Intermediate Hamiltonians for an algebraic well in two dimensions

In the continuum in two dimensions, H = −∇² + V(r) (ħ = 1, mass ½), with V(r) = −100/(1 + r)⁴. Bound the lowest level E with m = 0 and with |m| = 1, by splitting off a solvable Coulomb Hamiltonian H₀ and projecting the rest on N functions. Errors, in brackets, are relative to the binding energy.

Bounds are rounded outwards (lower ones down, upper ones up), and the Sturmians' κ and Z in the safe direction. Errors come from the printed numbers.

Write H = H₀ + W with W > 0. By Cauchy–Schwarz, W ≥ Σ|i⟩(B⁻¹)ᵢⱼ⟨j| for any N functions, where Bᵢⱼ = ⟨i|1/W|j⟩. Bazley takes H₀'s lowest eigenstates, so the levels are bounded below by those of an N×N matrix, but capped at the first level of H₀ that is left out. Ritz's upper bound uses ⟨i|W|j⟩ in place of B⁻¹. Integrals and eigenvalues are enclosed in interval arithmetic, and errors are measured from the middle of a validated node count's interval. The tables give that matrix's lowest eigenvalue, the cap, and the resulting bounds.

For m = 0, −33.6602225 < E < −33.6602224, and the next level is between −4.307 and −4.306. The base potential −11/r leaves W = 11/r − 100/(1 + r)⁴. H₀'s levels begin −121, −121/9 and −4.84, and its first two reduced radial functions are √r e^(−11r) and (1 − 22r/3)√r e^(−11r/3). In the first, ⟨1/W⟩ ≈ 0.0448706, whose inverse 22.2863 replaces ⟨W⟩ ≈ 169.216. For N = 2, with normalized functions, B ≈ [[0.0448706, −0.0489130], [−0.0489130, 0.372795]] and B⁻¹ ≈ [[26.0058, 3.41213], [3.41213, 3.13013]].
N | matrix's lowest | cap | lower | Ritz | lower, next level
1 | −98.71 | −121/9 | −98.8 (194%) | 48.3 (243%) | −13.45 (212%)
2 | −95.13 | −4.84 | −95.2 (183%) | −18.0 (47%) | −10.18 (136%)
3 | −94.62 | −121/49 | −94.7 (181%) | −18.9 (44%) | −10.16 (136%)
4 | −94.44 | −121/81 | −94.5 (181%) | −19.1 (43%) | −10.15 (136%)
6 | −94.32 | −121/169 | −94.4 (180%) | −19.3 (43%) | −10.14 (135%)

Bound Coulomb states are not complete, but the Sturmians Sₙ, which are √r e^(−κr) times Laguerre polynomials orthonormal in the weight 1/r, are. With a base −Z/r, they make H₀ + κ² diagonal, with entries 2κ(n + 0.5) − Z for n = 0, 1, …. Projecting W on Sₙ/r then proves E ≥ −κ² if that diagonal plus B⁻¹ is positive, and no omitted entry is negative. Any Z ≥ 11 keeps W positive, and Z is taken about as large as the omitted entries allow. The Ritz column uses its own κ, at which −κ² is its result. For N = 1, κ = 5.837 and Z = 17.4 give the entries −11.563 and 0.111, and B⁻¹ ≈ 11.56327 lifts the first to 0.00027. For N = 2, κ = 5.80214 and Z = 29 give the entries −23.19786, −11.59358 and 0.0107. Then B ≈ [[0.042379870, −0.0052559184], [−0.0052559184, 0.048284608]], and the sum [[0.7211513, 2.603653], [2.603653, 9.400369]] has determinant 0.000079.
N | κ | Z | lower | Sturmian Ritz | time
1 | 5.837 | 17.4 | −34.08 (1.2%) | −27.5 (18%) | 60 ms
2 | 5.80214 | 29 | −33.6649 (0.014%) | −33.38 (0.83%) | 0.2 s
3 | 5.8019 | 40 | −33.6621 (0.0056%) | −33.6564 (0.011%) | 0.4 s
4 | 5.801779 | 52 | −33.66064 (0.0012%) | −33.6568 (0.010%) | 0.5 s
6 | 5.801746 | 75 | −33.660257 (0.00010%) | −33.65996 (0.00078%) | 1.2 s
From below, one Sturmian beats the best result with six bound states.

For |m| = 1, −9.591597 < E < −9.591596, and the next level is between −0.4959 and −0.4958. With the base −11/r, H₀'s levels begin −121/9, −4.84 and −121/49, and its first two reduced radial functions are r^(3/2) e^(−11r/3) and (1 − 22r/15)r^(3/2) e^(−11r/5). In the first, ⟨1/W⟩ ≈ 0.393400, whose inverse 2.54194 replaces ⟨W⟩ ≈ 4.12264. For N = 2, with normalized functions, B ≈ [[0.393400, 0.0578150], [0.0578150, 0.247326]] and B⁻¹ ≈ [[2.63237, −0.615345], [−0.615345, 4.18709]].
N | matrix's lowest | cap | lower | Ritz | lower, next level
1 | −10.903 | −4.84 | −10.91 (14%) | −9.32 (2.8%) | −4.84 (876%)
2 | −10.849 | −121/49 | −10.85 (13%) | −9.32 (2.8%) | −2.47 (398%)
3 | −10.833 | −121/81 | −10.84 (13%) | −9.32 (2.8%) | −1.494 (201%)
4 | −10.826 | −1 | −10.83 (13%) | −9.32 (2.8%) | −1.000 (102%)
6 | −10.820 | −121/225 | −10.82 (13%) | −9.32 (2.8%) | −0.649 (31%)

The deeper base −46/r, tuned for N = 6, has the levels −2116/9, −84.64 and −2116/49. In its lowest state, ⟨1/W⟩ ≈ 0.00346799, whose inverse 288.351 replaces ⟨W⟩ ≈ 407.096. For N = 2, with normalized functions, B ≈ [[0.003467990, −0.001395519], [−0.001395519, 0.01082556]] and B⁻¹ ≈ [[304.128, 39.2050], [39.2050, 97.4279]].
N | matrix's lowest | cap | lower | Ritz | lower, next level
1 | 53.24 | −84.64 | −84.7 (783%) | 172 (1890%) | −84.7 (17000%)
2 | −7.341 | −2116/49 | −43.2 (350%) | −5.31 (45%) | −43.2 (8610%)
3 | −9.6738 | −2116/81 | −26.2 (173%) | −9.48 (1.2%) | −26.2 (5180%)
4 | −9.6837 | −2116/121 | −17.49 (82%) | −9.507 (0.88%) | −17.5 (3430%)
6 | −9.68404 | −2116/225 | −9.685 (0.97%) | −9.508 (0.87%) | −9.41 (1800%)
The cap sets the lower bound on E at N = 1, 2, 3 and 4.

With Sturmians, the entries are 2κ(n + 1.5) − Z. For N = 1, κ = 3.142 and Z = 15.7 give the entries −6.274 and 0.01, and B⁻¹ ≈ 6.27562 lifts the first to 0.0016. For N = 2, κ = 3.113 and Z = 21 give the entries −11.661, −5.435 and 0.791. Then B ≈ [[0.08544285, 0.005830362], [0.005830362, 0.07236978]], and the sum [[0.107425, −0.948105], [−0.948105, 8.45931]] has determinant 0.0098.
N | κ | Z | lower | Sturmian Ritz | time
1 | 3.142 | 15.7 | −9.88 (3.0%) | −9.13 (4.8%) | 90 ms
2 | 3.113 | 21 | −9.691 (1.0%) | −9.41 (1.9%) | 0.2 s
3 | 3.1014 | 27 | −9.619 (0.29%) | −9.46 (1.4%) | 0.4 s
4 | 3.09771 | 34 | −9.5959 (0.045%) | −9.540 (0.54%) | 0.5 s
6 | 3.097053 | 46 | −9.59174 (0.0015%) | −9.5884 (0.033%) | 0.9 s
From below, three Sturmians beat the best result with six bound states.